A one-dimensional cluster A₂BC with contact forces

The real line holds two bosons A of mass 1, one particle B of mass 1 and one particle C of mass 1. H = Σpᵢ²/2mᵢ + Σgᵢⱼδ(xᵢ − xⱼ) over six pairs (ħ = 1), where g(AA) = 0, g(AB) = −1, g(AC) = −4 and g(BC) = 0. Is A₂BC stable, and where is the bottom E of its spectrum?

Decimal bounds, including those on the margin of stability, are rounded outwards (lower ones down, upper ones up). Percentages come from the printed bounds.

A pair of reduced mass μ has the cusp exp(−κ|x|), with κ = −μg: κ(AA) = 0 × 1/2 = 0, κ(AB) = 1 × 1/2 = 1/2, κ(AC) = 4 × 1/2 = 2 and κ(BC) = 0 × 1/2 = 0. So AB is bound at −½ × 1/2 × 1 = −1/4 and AC is bound at −½ × 2 × 4 = −4.

Hall–Post: the internal kinetic energy is the sum of the pairs' relative ones with weights (mᵢ + mⱼ)/4, and each weight divides that pair's energy. That gives E ≥ −2 × (1/4)/(1/2) − 2 × 4/(1/2) = −17.

Barta: E is at least the least Hψ/ψ of any positive ψ. The product ψ of the six cusps cancels every δ, and decays in each gap at the rate a = Σκ of the pairs spanning it. With vᵢ = −∂ᵢ ln ψ/mᵢ, the six orderings up to reflection have
ordering | a | v | Hψ/ψ = −Σ½mv² | probability
AABC | 5/2, 5, 4 | −5/2, −5/2, 1, 4 | −25/8 − 25/8 − 1/2 − 8 = −59/4 | 5/116
AACB | 5/2, 5, 1 | −5/2, −5/2, 4, 1 | −25/8 − 25/8 − 8 − 1/2 = −59/4 | 5/29
ABAC | 5/2, 5/2, 4 | −5/2, 0, −3/2, 4 | −25/8 − 9/8 − 8 = −49/4 | 5/58
ABCA | 5/2, 5/2, 5/2 | −5/2, 0, 0, 5/2 | −25/8 − 25/8 = −25/4 | 4/29
ACAB | 5/2, 5/2, 1 | −5/2, 0, 3/2, 1 | −25/8 − 9/8 − 1/2 = −19/4 | 10/29
BAAC | 1, 5/2, 4 | −1, −3/2, −3/2, 4 | −1/2 − 9/8 − 9/8 − 8 = −43/4 | 25/116
The least value, in AABC and AACB, proves E ≥ −59/4 = −14.7500. The probabilities go as 1/Πa, and averaging gives E ≤ −525/58 ≤ −9.0517.

The v need not be a gradient. Squaring ∂ᵢ + mᵢvᵢ proves E ≥ −max Σ½mv² whenever the separation speeds of two neighbours, before and after their exchange, add up to at least −2g: 0 for AA, 2 for AB, 8 for AC and 0 for BC. The optimum rounds to this, with v reversed and negated in mirror images.
ordering | v | Σ½mv²
AABC | −2.04, −2.04, 0.92, 3.17 | 9.60925
AACB | −2.04, −2.04, 3.16, 0.91 | 9.56845
ABAC | −2.29, −0.15, −1.11, 3.56 | 9.58615
ABCA | −2.97, −0.12, −0.12, 3.21 | 9.5769
ACAB | −3.36, −0.46, 2.34, 1.49 | 9.59845
BAAC | −1.17, −1.31, −1.31, 3.79 | 9.5826
In ACAB, for instance, AC has 2.9 + 5.1 = 8 with CAAB, CA has 2.8 + 5.2 = 8 with AACB and AB has −0.85 + 2.85 = 2 with ACBA. Hence E ≥ −9.60925.

For an upper bound, let the rate in a gap depend freely on the two groups that it separates: a = 2.7 for A–ABC, 1.2 for B–A₂C, 3.9 for C–A₂B, 4.6 for A₂–BC and 2.9 for AB–AC.
ordering | probability | v | Σ½mv² | contacts Σga
AABC | 0.0593 | −2.7, −1.9, 0.7, 3.9 | 13.30 | −4.6
AACB | 0.1929 | −2.7, −1.9, 3.4, 1.2 | 11.95 | −18.4
ABAC | 0.0941 | −2.7, −0.2, −1, 3.9 | 11.77 | −2.7 − 2.9 − 15.6 = −21.2
ABCA | 0.1360 | −2.7, −0.2, 0.2, 2.7 | 7.330 | −2.7 − 10.8 = −13.5
ACAB | 0.3059 | −2.7, −0.2, 1.7, 1.2 | 5.830 | −10.8 − 11.6 − 1.2 = −23.6
BAAC | 0.2118 | −1.2, −1.7, −1, 3.9 | 10.27 | −1.2 − 15.6 = −16.8
The unrounded entries give E ≤ −9.2733, and sums of 3, 8 and 24 such functions, with identical particles told apart and then symmetrized, give −9.3059, −9.3705 and −9.3852 (1.3 s).

Against E ≤ −9.3852, relative gaps are 81% for Hall–Post, 57% for Barta and 2.1% for the unrounded v, whose bound is −9.5848 (10 ms). Uncertified, the optimum's multipliers (and the trial state) give probability 0.247 (0.288) to ACAB, 0.219 (0.210) to BAAC and 0.231 (0.206) to AACB, the trial state's three likeliest orderings, while ⟨δ⟩ is 1.15 (1.28) for AA, 0.90 (0.91) for AB, 2.17 (2.12) for AC and 0.81 (0.84) for BC.

The same bound on the fragments gives thresholds of at least −8.5744 for B + A₂C, at least −4.3254 for A + ABC, −17/4 for AB + AC, at least −0.5359 for C + A₂B and 0 for A₂ + BC. So A₂BC is stable, by at least 0.8108, or about 8.6% of |E|.